Finite-size gap criteria for a 5-state chain with a matrix-product ground state

On an infinite chain with the states |0⟩, |1⟩, |2⟩, |3⟩, |4⟩, Ω has amplitudes ⋯A(s₁)A(s₂)⋯, where
A(0) = [[0,1,0], [0,0,1], [1,0,0]]
A(1) = [[0,1,0], [0,0,−1], [2,0,0]]
A(2) = [[0,0,1], [1,0,0], [0,1,0]]
A(3) = [[1,0,0], [0,−2,0], [0,0,−1]]
A(4) = [[2,0,0], [0,1,0], [0,0,−1]]
In H = Σhᵢ, each h projects 2 adjacent sites on the kernel of their density matrix in Ω. Bound the bulk gap Δ.

All bounds are rounded outwards (lower ones down, upper ones up). The percentage width comes from the printed bounds, as does the percentage after “at least”, which is rounded down.

The entries of A(s₁)A(s₂) give the 2-site states that occur in Ω:
(1,1): |02⟩ + |12⟩ + |20⟩ + 2|21⟩ + |33⟩ + 2|34⟩ + 2|43⟩ + 4|44⟩
(1,2): −2|03⟩ + |04⟩ − 2|13⟩ + |14⟩ + |22⟩ + |30⟩ + |31⟩ + 2|40⟩ + 2|41⟩
(1,3): |00⟩ − |01⟩ + |10⟩ − |11⟩ − |23⟩ − |24⟩ + |32⟩ + 2|42⟩
(2,1): |00⟩ + 2|01⟩ − |10⟩ − 2|11⟩ + |23⟩ + 2|24⟩ − 2|32⟩ + |42⟩
(2,2): |02⟩ − |12⟩ + |20⟩ + |21⟩ + 4|33⟩ − 2|34⟩ − 2|43⟩ + |44⟩
(2,3): −|03⟩ − |04⟩ + |13⟩ + |14⟩ + |22⟩ − 2|30⟩ + 2|31⟩ + |40⟩ − |41⟩
(3,1): |03⟩ + 2|04⟩ + 2|13⟩ + 4|14⟩ + |22⟩ − |30⟩ − 2|31⟩ − |40⟩ − 2|41⟩
(3,2): |00⟩ + |01⟩ + 2|10⟩ + 2|11⟩ − 2|23⟩ + |24⟩ − |32⟩ − |42⟩
(3,3): |02⟩ + 2|12⟩ + |20⟩ − |21⟩ + |33⟩ + |34⟩ + |43⟩ + |44⟩
They span 9 of 25 dimensions. Products of length 2 span all 3×3 matrices and 3 sites have exactly 9 zero-energy states. So on any longer stretch those differ only by their end indices, and Ω is the infinite chain's only one. The range of h is the orthogonal complement, spanned by these vectors:
|01⟩ − |24⟩; |01⟩ + |32⟩; |10⟩ + |23⟩; 2|00⟩ − |01⟩ − |10⟩ − |42⟩; |00⟩ − 3|10⟩ + 7|11⟩ + 2|23⟩ + |24⟩ + 6|42⟩
|02⟩ − |20⟩; |34⟩ − |43⟩; |12⟩ − |33⟩ − |34⟩ − |43⟩ + |44⟩; 2|02⟩ − |12⟩ + 3|20⟩ − 2|33⟩ − |34⟩; |02⟩ + 2|12⟩ + 2|20⟩ + 3|21⟩ − |33⟩ − |34⟩ − 2|44⟩
|03⟩ + |40⟩; |13⟩ + |41⟩; |03⟩ − |04⟩ + 2|22⟩ + |30⟩; 2|04⟩ + |13⟩ − |14⟩ + |31⟩; |03⟩ − |13⟩ + |14⟩ − |22⟩ − |30⟩ + |31⟩ − |40⟩ + |41⟩; |03⟩ + |13⟩ + |14⟩ − |22⟩ + 2|30⟩ + 2|31⟩

H² is H plus anticommutators, and only those of overlapping terms can be negative. Projectors obey {h₁,h₂} ≥ −c(h₁ + h₂), where c² is the largest eigenvalue x < 1 of h₁h₂. Its distinct blocks with such an x above 0:
On the 41 states connected to |000⟩ h₁ and h₂ have ranks 26 and 26; x = 0.680
On the 42 states connected to |002⟩ h₁ and h₂ have ranks 27 and 27; x = 0.651
On the 42 states connected to |003⟩ h₁ and h₂ have ranks 27 and 27; x = 0.698
So c ≤ 0.836: H² ≥ (1 − 2c)H has coefficient −0.672 and fails.

Finite-size criteria. Let εₘ be the least nonzero level of m consecutive terms. Here ε₃ ≥ 0.1428, so for weights wⱼ the translates of (Σwⱼhⱼ)² sum to at least ε₃(Σwⱼ)²H/3, by Cauchy–Schwarz. That sum counts the products of terms n apart with weight qₙ = Σwⱼwⱼ₊ₙ. Compared with q₁H², it lacks only products of commuting terms, which are ≥ 0, and h² = h bounds its excess.
Knabe's flat weights: w = (1, 1, 1), q = (3, 2, 1), so 2H² + H ≥ (3²/3)·0.1428H, which is empty unless ε₃ > 1/3.
Gosset and Mozgunov's j(m + 1 − j): w = (3, 4, 3), q = (34, 24, 9), so 24H² + 10H ≥ (10²/3)·0.1428H, which is empty unless ε₃ > 3/10.

The transfer map E(X) = ΣA(s)XA(s)ᵀ is [[5,2,1], [1,5,2], [5,1,2]] on X₁₁,X₂₂,X₃₃ and [[0,0,1], [1,1,−1], [3,1,−3]] on X₁₂,X₂₃,X₃₁ (likewise transposed). From (x − 1)²(x − 2)²(x − 8)(x² + 3x − 2)² = 0 its top eigenvalue is λ = 8, with left eigenvector L = diag(16, 13, 7) and right R = diag(1, 1, 1). The next in modulus is −3.56, so the correlation length is 1.24.

One site has density matrix [[36,17,0,0,0], [17,57,0,0,0], [0,0,36,0,0], [0,0,0,75,13], [0,0,0,13,84]]/288. A single mode Σₓe^(ikx)(Oₓ − ⟨O⟩)Ω is orthogonal to Ω, so Δ is at most its energy f/S, where f and S are the Fourier sums over all x of ⟨O₀†HOₓ⟩ and of the connected Cₓ = ⟨O₀†Oₓ⟩. Cₓ and S come from unrounded values. The 9 best distinct bounds from the |s⟩⟨t|, with k the best multiple of π/2 or π/3 for each O:
O | ⟨O⟩ | C₀, C₁, C₂ | f | k | S | Δ ≤
|1⟩⟨2| | 0 | 1/8, 5/2304, 11/3072 | 0.13095 + 0.0022790 cos k | π | 0.13215 | 0.974
|1⟩⟨4| | 0 | 7/24, −37/2304, 133/9216 | 0.3008 + 0.04140 cos k | π | 0.3739 | 0.694
|2⟩⟨4| | 0 | 7/24, −13/2304, 31/2048 | 0.367 + 0.0331 cos k | π | 0.352 | 0.949
|3⟩⟨0| | 0 | 1/8, −13/2304, 95/9216 | 0.1477 − 0.008655 cos k | π | 175/1026 | 0.917
|3⟩⟨3| | 25/96 | 0.193, 299/9216, 0.0134 | 0.2515 − 0.01699 cos k | 0 | 0.2979 | 0.788
|3⟩⟨4| | 13/288 | 0.290, 0.0513, 29/1296 | 0.4061 + 0.01153 cos k | 0 | 0.4605 | 0.907
|4⟩⟨1| | 0 | 19/96, −37/2304, 133/9216 | 0.2224 + 0.02084 cos k | π | 0.2801 | 0.720
|4⟩⟨2| | 0 | 1/8, −13/2304, 31/2048 | 0.1313 + 0.01359 cos k | π | 0.1856 | 0.635
|4⟩⟨3| | 13/288 | 0.258, 0.0513, 29/1296 | 0.3239 + 0.01852 cos k | 0 | 0.4292 | 0.798
Optimizing a plane wave of one tensor B that replaces the A's on 1, 2, 3 sites (36, 180, 900 parameters, 7 s) gives Δ ≤ 0.139, 0.121, 0.120 at k = π.

The lower bounds from each length follow, but no length makes a finite-size criterion positive. A semidefinite program also finds a γ for which H² − γH splits into positive m-term pieces and positive distant products, so Δ ≥ γ.
m | largest matrix | εₘ ≥ | unknowns in the program | γ | seconds
2 | 42 | 0.1645 | 51 | fails (≈ −0.38) | 0.04
3 | 209 | 0.1428 | 2301 | 0.0889 | 6

So 0.0889 ≤ Δ ≤ 0.120, a width of 26% of the upper bound. The level ε₃ exceeds Δ by at least 19%.